Klein–Gordon levels of a pion bound to a hollow Gd nucleus, from both sides

In the continuum in three dimensions (ħ = c = 1, unit mass), (E − V)²ψ = (1 − ∇²)ψ with V = −0.467/3.6 for r < 3.6 and −0.467/r beyond. This models a fixed nucleus with Z = 64, with rounded parameters and no other forces, and mc² is taken as 139.6 MeV. Bound the lowest positive E for ℓ = 0, ℓ = 1 and ℓ = 2. Errors are relative to the binding energy 1 − E.

Bounds are rounded outwards (lower ones down, upper ones up). Errors come from the printed numbers.

In each sector, and for any φ(r), completing a square gives 1 − ∇² ≥ M = 1 + φ′ + (2ℓ + 2)φ/r − φ². A solution needs (E − V)² ≥ M somewhere, and V ≤ 0, so E ≥ inf L with L = V + √M. From above, a trial energy E < 1 is at or above the level once ⟨(E − V)²⟩ ≥ 1 + ⟨p²⟩ in some state, so any reduced radial function u gives E ≤ ⟨V⟩ + √(1 + ⟨p²⟩ − ⟨V²⟩ + ⟨V⟩²). From a simple start, and with coefficients from convex optimization, each step adds the term that does best and can be rounded and proved in interval arithmetic, with near ties going to the shorter formula. A few of the others, picked by rank, are compared with it, using unrounded and uncertified optima. The tables give L at a few radii, the lower bound's error, and the time to round and prove it. Errors are measured from the middle of a validated node count's interval.

Take ℓ = 0. As V ≥ −0.467/r, N = ½ + √(0.25 − 0.218089) ≈ 0.678637 gives E ≥ N/√(N² + 0.218089) ≥ 0.823 (186%).
1. With φ = 0.3, M = 0.6/r + 0.91 and L ≥ 0.9079, tightest at r ≈ 3.6.
2. Adding r/(100 + r²) removes 68% of the error. That gain would be 94% as large with r e^(−0.1r) and 25% with r/(10 + r). The constant drops out. With φ = 6.8r/(100 + r²), M = 1 + 20.4/(100 + r²) − 59.84r²/(100 + r²)² and L ≥ 0.9284, tightest at r ≈ 3.6 and 11.
A node count gives 0.9381999 < E < 0.9382000.
step | L(1) | L(2.9) | L(5.1) | L(8.3) | L(10) | error | time
1 | 1.0991 | 0.9271 | 0.9222 | 0.9348 | 0.9382 | 49% | 10 ms
2 | 0.9639 | 0.9405 | 0.9399 | 0.9318 | 0.9292 | 16% | 40 ms
u = r e^(−0.24r) has ⟨p²⟩ = 36/625 = 0.0576, ⟨V⟩ ≈ −0.08677 and ⟨V²⟩ ≈ 0.00867, so the root is about 1.02784 and E ≤ 0.9411 (4.7%). u = r e^(−0.347√(r² + 25)) has ⟨p²⟩ ≈ 0.0606391, ⟨V⟩ ≈ −0.0911137 and ⟨V²⟩ ≈ 0.0092539, so the root is about 1.0294110 and E ≤ 0.938298 (0.16%). The Schrödinger level, near 0.939100 with its rest mass, is too high by about 1.5%.

Take ℓ = 1. As V ≥ −0.467/r, N = ½ + √(2.25 − 0.218089) ≈ 1.92545 gives E ≥ N/√(N² + 0.218089) ≥ 0.9718 (4.7%).
1. With φ = 0.242, M = 0.968/r + 0.941436 and L ≥ 0.9702, tightest at r ≈ 3.6 and ∞.
2. Adding r/(1 + r²) removes 56% of the error. That gain would be 99.7% as large with 1/(1 + r). With φ = 0.235 + 0.08r/(1 + r²), M = 0.94/r + 0.944775 + 0.4/(1 + r²) − 0.0376r/(1 + r²) − 0.1664r²/(1 + r²)² and L ≥ 0.9718, tightest at r ≈ 7.7.
A node count gives 0.9730728 < E < 0.9730729.
step | L(3) | L(6.1) | L(10) | L(16) | L(30) | error | time
1 | 0.9946 | 0.9723 | 0.9722 | 0.9718 | 0.9712 | 11% | 20 ms
2 | 0.9980 | 0.9718 | 0.9718 | 0.9719 | 0.9719 | 4.7% | 80 ms
u = r² e^(−0.22r) has ⟨p²⟩ = 0.0484, ⟨V⟩ ≈ −0.0503929 and ⟨V²⟩ ≈ 0.0031546, so the root is about 1.0236136 and E ≤ 0.97323 (0.58%). u = r^2.24 e^(−0.251r) has ⟨p²⟩ ≈ 0.0504318, ⟨V⟩ ≈ −0.0515253 and ⟨V²⟩ ≈ 0.0032370, so the root is about 1.0246217 and E ≤ 0.973097 (0.090%).

Take ℓ = 2. As V ≥ −0.467/r, N = ½ + √(6.25 − 0.218089) ≈ 2.95599 gives E ≥ N/√(N² + 0.218089) ≥ 0.9877493 (0.043%).
1. With φ = 0.164, M = 0.984/r + 0.973104 and L ≥ 0.9864, tightest at r = ∞.
2. Adding r/(1 + r²) removes 99% of the error. That gain would be 99.5% as large with r/(1 + r). With φ = 0.156 + 0.046r/(1 + r²), M = 0.936/r + 0.975664 + 0.322/(1 + r²) − 0.014352r/(1 + r²) − 0.094116r²/(1 + r²)² and L ≥ 0.9877468, tightest at r ≈ 23.
A node count gives 0.987754608 < E < 0.987754609.
step | L(7) | L(14) | L(21) | L(31) | L(50) | error | time
1 | 0.9886 | 0.9881 | 0.9877 | 0.9874 | 0.9870 | 11% | 20 ms
2 | 0.9877829 | 0.9877503 | 0.9877469 | 0.9877476 | 0.9877499 | 0.064% | 80 ms
u = r³ e^(−0.16r) has ⟨p²⟩ = 16/625 = 0.0256, ⟨V⟩ ≈ −0.02490173 and ⟨V²⟩ ≈ 0.00074283, so the root is about 1.01265851 and E ≤ 0.9877568 (0.018%). u = r^2.98 e^(−0.157r) has ⟨p²⟩ ≈ 0.024981193, ⟨V⟩ ≈ −0.024598913 and ⟨V²⟩ ≈ 0.000725858, so the root is about 1.012353911 and E ≤ 0.98775500 (0.0032%).

Without the node counts, the best bounds above put the steps from one of these levels to the next between 4.6 and 6.3 MeV, and between 2.04 and 2.23 MeV.